The magnetization curve of the spin-½ XXZ bond-alternating chain

Each cell n ∈ ℤ has spins aₙ and bₙ of length ½ (ħ = 1), and

H = H₀ − h Sᶻ_total, with H₀ = Σₙ [aˣₙbˣₙ + aʸₙbʸₙ + 0.5 aᶻₙbᶻₙ + 1.5 (bˣₙaˣₙ₊₁ + bʸₙaʸₙ₊₁) + 0.75 bᶻₙaᶻₙ₊₁].

Bound M, the ground state's Sᶻ per cell, for h ≥ 0.

Bounds on energies, M and h are rounded outwards (lower ones down, upper ones up). Widths come from the printed bounds.

Let e(h) be the ground-state energy per cell. At h = 0.4, the translates of

K = 0.26 (aˣ₁bˣ₁ + aʸ₁bʸ₁) + 0.74 (aˣ₂bˣ₂ + aʸ₂bʸ₂) + 0.22 aᶻ₁bᶻ₁ + 0.28 aᶻ₂bᶻ₂ + 1.1 (bˣ₁aˣ₂ + bʸ₁aʸ₂) + 0.4 (bˣ₂aˣ₃ + bʸ₂aʸ₃) + 0.44 bᶻ₁aᶻ₂ + 0.31 bᶻ₂aᶻ₃ + 0.04 aᶻ₁ − 0.32 aᶻ₂ − 0.12 aᶻ₃ − 0.24 bᶻ₁ − 0.16 bᶻ₂

add up to H. The lowest sectors of K begin at −0.572 for total Sᶻ = −3/2 (5 states), −1.048 for −½ (10), −1.043 for ½ (10) and −0.844 for 3/2 (5). So e(0.4) ≥ −1.048.

Below, L ≤ e comes in the same way from clusters of up to nine spins, with the best added operator that cancels between translates. These are separate certificates, which are not printed, and L(0.4) = −1.0114 improves on the bound from K. A matrix-product state with ⟨H₀⟩ ≤ ε and magnetization m (both rounded safely) gives e ≤ U = ε − hm, rounded up. Reversing all spins shows that M ≥ 0 for h > 0. A ground state at h is a trial state at h′, so (h′ − h)M ≤ U(h) − L(h′), and the best h′ on each side gives the last column. A cluster certificate proves M = 1 for h > 1.876.

h | ε | m | U | L | proved M
0 | −1.0088 | 0 | −1.0088 | −1.0114 | within ±0.0065
0.2 | −1.0088 | 0 | −1.0088 | −1.0114 | 0 to 0.013
0.4 | −1.0088 | 0 | −1.0088 | −1.0114 | 0 to 0.090
0.6 | −0.9461 | 0.1178 | −1.0167 | −1.0268 | 0.02 to 0.24
0.8 | −0.8802 | 0.2126 | −1.0502 | −1.064 | 0.11 to 0.32
1 | −0.8053 | 0.2958 | −1.1011 | −1.114 | 0.18 to 0.41
1.2 | −0.7102 | 0.3822 | −1.1688 | −1.183 | 0.27 to 0.49
1.4 | −0.5839 | 0.4792 | −1.2547 | −1.26481 | 0.35 to 0.59
1.6 | −0.4038 | 0.5988 | −1.3618 | −1.3721 | 0.48 to 0.72
1.8 | −0.0863 | 0.7844 | −1.4982 | −1.5042 | 0.63 to 0.95
2 | 0.3125 | 1 | −1.6875 | −1.6875 | 1

The trial energy −1.0088 exceeds L(0.4) by at most 0.0026, so M ≤ 0.0026/(0.4 − h) below 0.4. For 0 < h ≤ 0.3, this keeps M within 0 to 0.026. The trial state at h = 0 has, averaged over n, ⟨aˣₙbˣₙ + aʸₙbʸₙ⟩ = −0.138, ⟨aᶻₙbᶻₙ⟩ = −0.041, ⟨bˣₙaˣₙ₊₁ + bʸₙaʸₙ₊₁⟩ = −0.459 and ⟨bᶻₙaᶻₙ₊₁⟩ = −0.217.

At h = 0.2, the rows 0 and 0.4 give (−1.0114 + 1.0088)/0.2 ≤ M ≤ (−1.0088 + 1.0114)/0.2. That interval depends on the cluster (a run of sites in the order a₁, b₁, a₂, …) as follows. The row a₁…a₃ beats the −1.048 of K on the same cluster, because K has only simple weights and no other added operator.

best of up to three clusters of each length, by the sum of both L | L(0) | L(0.4) | M(0.2) | width, as a part of saturation | time
a₁b₁a₂ | −1.083 | −1.142 | 0 to 0.67 | 67% | 0.04 s
b₁…a₃ | −1.083 | −1.083 | 0 to 0.38 | 38% | 0.05 s
a₁…a₃ | −1.029 | −1.029 | 0 to 0.11 | 11% | 0.07 s
a₁…b₃ | −1.029 | −1.029 | 0 to 0.11 | 11% | 0.09 s
a₁…a₄ | −1.0156 | −1.0156 | 0 to 0.034 | 3.4% | 0.1 s
a₁…b₄ | −1.0156 | −1.0156 | 0 to 0.034 | 3.4% | 0.3 s
first table (up to 9 spins) | −1.0114 | −1.0114 | 0 to 0.013 | 1.3% | 5 s

The rounded table can't prove an exactly flat plateau, but it limits how wide one can be. A state of magnetization M has ⟨H₀⟩ ≥ L + hM for every row of the first table. To be a ground state it must lie at or below every trial energy, which is possible only between the fields listed here for chosen values of M.

M | ⟨H₀⟩ ≥ | lowest h | highest h
0 | −1.0114 | 0 | (−0.9461 + 1.0114)/0.1178 ≤ 0.56
1/2 | −0.56481 | (−0.56481 + 0.7102)/(0.5 − 0.3822) ≥ 1.23 | (−0.4038 + 0.56481)/(0.5988 − 0.5) ≤ 1.63